Bounds from the relative motion of a pair: 5 electrons (4 up, 1 down) in a 2D trap at coupling 1.2

In the 2D continuum and in oscillator units, 5 electrons (4 up, 1 down) have H = Σ (pᵢ² + rᵢ²)/2 + Σ 1.2/rᵢⱼ, with ten pairs. Bound the lowest energy E.

Final and intermediate bounds are rounded outwards (lower ones down, upper ones up), with their coefficients rounded in the safe direction. Gaps come from the printed bounds.

1. Hall and Post's identity. Σ pᵢ² = ((Σ pᵢ)² + Σ (pᵢ − pⱼ)²)/5, and the same holds for positions. So H is the centre of mass, at 1, plus 2/5 of a sum over pairs of h = −∇² + r²/4 + 3/r. Total spin at least 3/2 makes at least 3·5·3/8 + 15/8 = 15/2 of the 10 pairs triplets on average, and those are odd in r. Odd levels lie higher, so that least number is the worst case.

2. The pair. If φu > 0 and Q = r(h − ε)(φu)/φ ≥ 0, then h ≥ ε at that angular momentum, by Barta's inequality. The polynomial u is the series solution of Q = 0, cut off and rounded down.
Even pairs are lowest at ℓ = 0.
ε = 3.07, φ = exp(−0.165r²): Q = −ru″ − (1 − 0.66r²)u′ + (3 − 2.41r + 0.1411r³)u.
Then u = 1 + 3r gives Q ≥ 6.59r − 5.25r² + 0.141r³ + 0.423r⁴ ≥ r(r − 1.926)²(1.7703 + 0.423r), term by term.
ε = 3.293, φ = exp(−0.24r²): Q = −ru″ − (1 − 0.96r²)u′ + (3 − 2.333r + 0.0196r³)u.
Then u = 1 + 3r + 1.66r² gives Q ≥ 0.027r + 0.861r² − 0.6660r³ + 0.0588r⁴ + 0.03253r⁵ ≥ r²(r − 2.1)²(0.195 + 0.03253r), term by term.
Odd pairs are lowest at ℓ = 1.
ε = 3.58, φ = r·exp(−0.225r²): Q = −ru″ − (3 − 0.9r²)u′ + (3 − 1.78r + 0.0475r³)u.
Then u = 1 + r gives Q ≥ 1.22r − 0.88r² + 0.0475r³ + 0.0475r⁴ ≥ r(r − 2.18)²(0.2546 + 0.0475r), term by term.
The first polynomials give E ≥ 1 + 3.07 + 3·3.58 = 14.81, and the last E ≥ 1 + 3.293 + 3·3.58 = 15.033.

3. A trial state. Fill the unit oscillator's orbitals, labelled by right and left circular quanta: (0,0) (1,0) (0,1) (2,0) for spin up; (0,0) for spin down. The pair distribution follows from the form factors ⟨a|e^(ik·r)|b⟩, quoted without e^(−x/2), where x = k²/2. Each mode contributes the Laguerre polynomial Lₙ(y) on the diagonal, and the squared modulus (m!/n!)y^(n−m)[Lₘ^(n−m)(y)]² between m < n quanta, with y = x/2. The squared form factors between different orbitals are x/2 for (0,0)(1,0), (0,0)(0,1); x²/8 for (0,0)(2,0); x²/4 for (1,0)(0,1); x − x²/2 + x³/16 for (1,0)(2,0); x³/16 for (0,1)(2,0).
The diagonal form factors sum to 5 − 2x + x²/8, whose square is 25 − 20x + 21x²/4 − x³/2 + x⁴/64.
Exchange removes the sum of all squared moduli, 4 + 3x²/2 + x⁴/64 (spin up) and 1 (spin down).
Halving the rest, Σ⟨e^(ik·rᵢⱼ)⟩ = (10 − 10x + 15x²/8 − x³/4)e^(−x). By Fourier transformation, xʲe^(−x) adds to ⟨rˢ⟩ the Gaussian's value times (−s/2)(1 − s/2)…(j − 1 − s/2).
In Σ⟨1/rᵢⱼ⟩ the powers of x count as 1, 1/2, 3/4, 15/8 times √(π/2), which gives (10 − 5 + 45/32 − 15/32)·√(π/2) ≤ 7.4416.
No particle can lose a quantum, so the centre of mass is in its ground state, and the relative motion has the oscillator energy 4 + 4 = 8, half of it kinetic.

4. The upper bound. Stretching only the relative coordinates by t gives ⟨H⟩ ≤ 1 + 4/t² + 4t² + 8.9300/t. At t = 1.24, E ≤ 16.954.

Result: 15.033 ≤ E ≤ 16.954. Relative to the trial energy's rise above the free level, 16.954 − 9 = 7.954, the gaps are 27.0% (first polynomial) and 24.2% (last polynomial). The pair's numerical solution, which guided each ε, would raise 15.033 to 15.258 (uncertified).

Second case. 5 electrons (4 up, 1 down) have H = Σ (pᵢ² + rᵢ²)/2 + Σ 2/rᵢⱼ, with ten pairs.

1. Hall and Post's identity. Σ pᵢ² = ((Σ pᵢ)² + Σ (pᵢ − pⱼ)²)/5, and the same holds for positions. So H is the centre of mass, at 1, plus 2/5 of a sum over pairs of h = −∇² + r²/4 + 5/r. Total spin at least 3/2 makes at least 3·5·3/8 + 15/8 = 15/2 of the 10 pairs triplets on average, and those are odd in r.

2. The pair.
Even pairs are lowest at ℓ = 0.
ε = 3.9, φ = exp(−0.115r²): Q = −ru″ − (1 − 0.46r²)u′ + (5 − 3.44r + 0.1971r³)u.
Then u = 1 + 5r gives Q ≥ 21.5r − 14.9r² + 0.197r³ + 0.985r⁴ ≥ r(r − 2.180)²(4.4916 + 0.985r), term by term.
ε = 4.21, φ = exp(−0.205r²): Q = −ru″ − (1 − 0.82r²)u′ + (5 − 3.39r + 0.0819r³)u.
Then u = 1 + 5r + 5.4r² gives Q ≥ 0.01r + 14.1r² − 9.37r³ + 0.409r⁴ + 0.442r⁵ ≥ r²(r − 2.37)²(2.504 + 0.442r), term by term.
ε = 4.322, φ = exp(−0.245r²): Q = −ru″ − (1 − 0.98r²)u′ + (5 − 3.342r + 0.0099r³)u.
Then u = 1 + 5r + 5.41r² + 1.69r³ gives Q ≥ 0.018r + 0.03r² + 0.9832r³ − 0.6299r⁴ + 0.05355r⁵ + 0.01673r⁶ ≥ r³(r − 2.633)²(0.14165 + 0.01673r), term by term.
Odd pairs are lowest at ℓ = 1.
ε = 4.40, φ = r·exp(−0.2r²): Q = −ru″ − (3 − 0.8r²)u′ + (5 − 2.8r + 0.09r³)u.
Then u = 1 + 1.6r gives Q ≥ 0.2 + 5.2r − 3.2r² + 0.09r³ + 0.144r⁴ ≥ r(r − 2.522)²(0.81633 + 0.144r), term by term.
ε = 4.544, φ = r·exp(−0.24r²): Q = −ru″ − (3 − 0.96r²)u′ + (5 − 2.624r + 0.0196r³)u.
Then u = 1 + 1.666r + 0.7132r² gives Q ≥ 0.002 + 0.0004r + 0.79377r² − 0.48250r³ + 0.032653r⁴ + 0.013978r⁵ ≥ r²(r − 2.702)²(0.10819 + 0.013978r), term by term.
The first polynomials give E ≥ 1 + 3.9 + 3·4.40 = 18.1, and the last E ≥ 1 + 4.322 + 3·4.544 = 18.954.

3. A trial state. As in the last case.

4. The upper bound. Stretching only the relative coordinates by t gives ⟨H⟩ ≤ 1 + 4/t² + 4t² + 14.884/t. At t = 1.37, E ≤ 21.504.

Result: 18.954 ≤ E ≤ 21.504. Relative to the trial energy's rise above the free level, 21.504 − 9 = 12.504, the gaps are 27.2% (first polynomial) and 20.4% (last polynomial). The pair's numerical solution would raise 18.954 to 19.030 (uncertified).